⁶³Ga in the p3/2–f5/2–p1/2 shell model with a contact force, spin 5/2

⁶³Ga is modelled as three protons and four neutrons outside an inert ⁵⁶Ni core, in the finite basis of the orbits 1p3/2, 0f5/2 and 1p1/2 at ε = 0, 0.8 and 1.1 MeV. They interact only through the contact force −C b³ δ(r₁ − r₂), for oscillator orbitals of length b, with C = 80 MeV for pairs of isospin 0 and 50 MeV for isospin 1. Bound E, the lowest of the 2,361 levels with spin I = 5/2.

Bounds are rounded outwards (lower ones down, upper ones up). Gaps come from the printed numbers.

Diagonal elements of the interaction V, in MeV:
p3/2–p3/2, J = 0…3: −1.80, −1.73, −0.36, −1.73
p3/2–f5/2, J = 1…4: −1.97, −0.78, −0.41, −0.78 (T = 0) and 0, −0.12, 0, −0.39 (T = 1)
p3/2–p1/2, J = 1, 2: −2.88, −1.73 (T = 0) and 0, −0.72 (T = 1)
f5/2–f5/2, J = 0…5: −1.82, −1.58, −0.42, −0.89, −0.17, −1.39
f5/2–p1/2, J = 2, 3: −0.44, −1.10 (T = 0) and −0.41, 0 (T = 1)
p1/2–p1/2, J = 0, 1: −0.90, −1.44
Between J = 0 pairs in p3/2, f5/2, p1/2, V ≈ [−1.80, −0.84, −1.27; −0.84, −1.82, −0.59; −1.27, −0.59, −0.90].

Average over all determinants of protons (p3/2)³, neutrons (p3/2)⁴. Pair counts times means of the unrounded V, isospin 0 then 1, are 7.5·(−1.729) + 13.5·(−0.600) for p3/2–p3/2. With Σε = 0, this centroid, taken without regard to spin, is −21.07.

H is the sum over 21 pairs of V + (ε₁ + ε₂)/6, whose lowest eigenvalues, with their (J, T), are at least −4.435 (1, 0), −3.222 (0, 1), −2.474 (1, 0) and −1.789 (3, 0). So E ≥ 21·(−4.435) ≥ −93.14. By Sasaki's bound one pair state holds at most (7 − 1)/2 = 3 pairs, so filling the multiplets gives E ≥ 9·(−4.435) + 9·(−3.222) + 3·(−2.474) ≥ −76.34.

Minimizing ⟨H⟩ over two-body density matrices that obey necessary conditions gives a lower bound. Coupled to good angular momentum, the matrix has 63 entries, with ⟨I²⟩ = 35/4 (which fixes the spin only on average) and ⟨T²⟩ ≥ 3/4. D, Q and G require ⟨O†O⟩ ≥ 0 for O = aa, a†a† and a†a, and T1 and T2 require ⟨O†O + OO†⟩ ≥ 0 for a†a†a† and a†a†a, in blocks labelled by the rank and isospin of O. Where a row's optimum clearly violates a block not yet imposed, one is named.
conditions | blocks, largest size | E ≥ | gap | violated eigenvalue | time
D | 10, 5 | −56.09 | 1048% | G(1, 0): −2.1 | 40 ms
DQ | 20, 5 | −56.09 | 1048% | G(1, 0): −2.1 | 70 ms
DG | 22, 8 | −29.90 | 190% | T2(3/2, 1/2): −0.18 | 80 ms
DQG | 32, 8 | −29.90 | 190% | T2(3/2, 1/2): −0.18 | 0.1 s
+T1 | 45, 22 | −29.82 | 187% | T2(1/2, 1/2): −0.12 | 0.2 s
+T2 | 60, 66 | −27.78 | 120% | – | 0.8 s
From above, diagonalization (10,014 states, 0.6 s) gives −24.12. So −27.78 ≤ E ≤ −24.12 MeV, with the lower bound from the +T2 row, whose own certificate isn't printed. Gaps to that upper bound are shares of 3.05 MeV, the trial state's gain below the centroid.

In the trial state, the DQG certificate's squares make up its gap of 5.78 MeV (G 90%, D 10%). Of its 12 G blocks, these matter most. Listed, from unrounded values, are the lowest eigenvalue at the DQ optimum, the MeV lost if the block is dropped, its squares' value in the trial state, and the main transitions in its leading square.
block | eigenvalue | loss | value | transitions
(1, 0) | −2.15 | 5.2 | 2.00 | 34% p3/2→p3/2, 29% p1/2→p3/2, 21% p1/2→p1/2
(1, 1) | −0.52 | 2.6 | 1.85 | 32% p3/2→p3/2, 29% p1/2→p3/2, 23% p3/2→p1/2
(2, 0) | −1.62 | 0.59 | 0.29 | 44% f5/2→p3/2, 37% f5/2→p1/2, 15% p1/2→f5/2
(3, 0) | −1.33 | 0.36 | 0.08 | 84% f5/2→f5/2, 14% f5/2→p1/2
(2, 1) | −0.40 | 0.30 | 0.75 | 31% p1/2→p3/2, 23% p3/2→p3/2, 18% f5/2→f5/2
(0, 1) | −0.66 | 0.052 | 0.09 | 81% f5/2→f5/2, 14% p3/2→p3/2, 5% p1/2→p1/2
(4, 0) | −0.38 | 0.0096 | 0.14 | 84% f5/2→p3/2, 16% p3/2→f5/2

The orbits' occupations (uncertified), and the number of pairs in the fullest J = 0 isotriplet:
optimum | p3/2 | f5/2 | p1/2 | pairs
DQ | 2.80 | 2.26 | 1.93 | 13.50
DQG | 4.11 | 1.18 | 1.71 | 1.77
+T1 | 4.08 | 1.24 | 1.68 | 1.79
+T2 | 4.66 | 0.78 | 1.56 | 1.92
diagonalization | 4.90 | 0.18 | 1.92 | 1.63

The lowest level of each of these spins, with the same H, has these two lower bounds and upper bound:
I | DQG | +T2 | E ≤
1/2 | −30.32 | −28.46 | −25.96
3/2 | −30.20 | −28.23 | −25.68
5/2 | −29.90 | −27.78 | −24.12
7/2 | −29.33 | −27.07 | −22.61
9/2 | −28.57 | −26.07 | −21.05
11/2 | −27.60 | −24.78 | −20.13
13/2 | −26.44 | −23.16 | −19.48
These figures can't order I = 3/2, 5/2, 7/2 or 9/2 against I = 1/2. Above the I = 1/2 level, I = 11/2 lies at 1.18 to 8.33 and I = 13/2 lies at 2.80 to 8.98 MeV.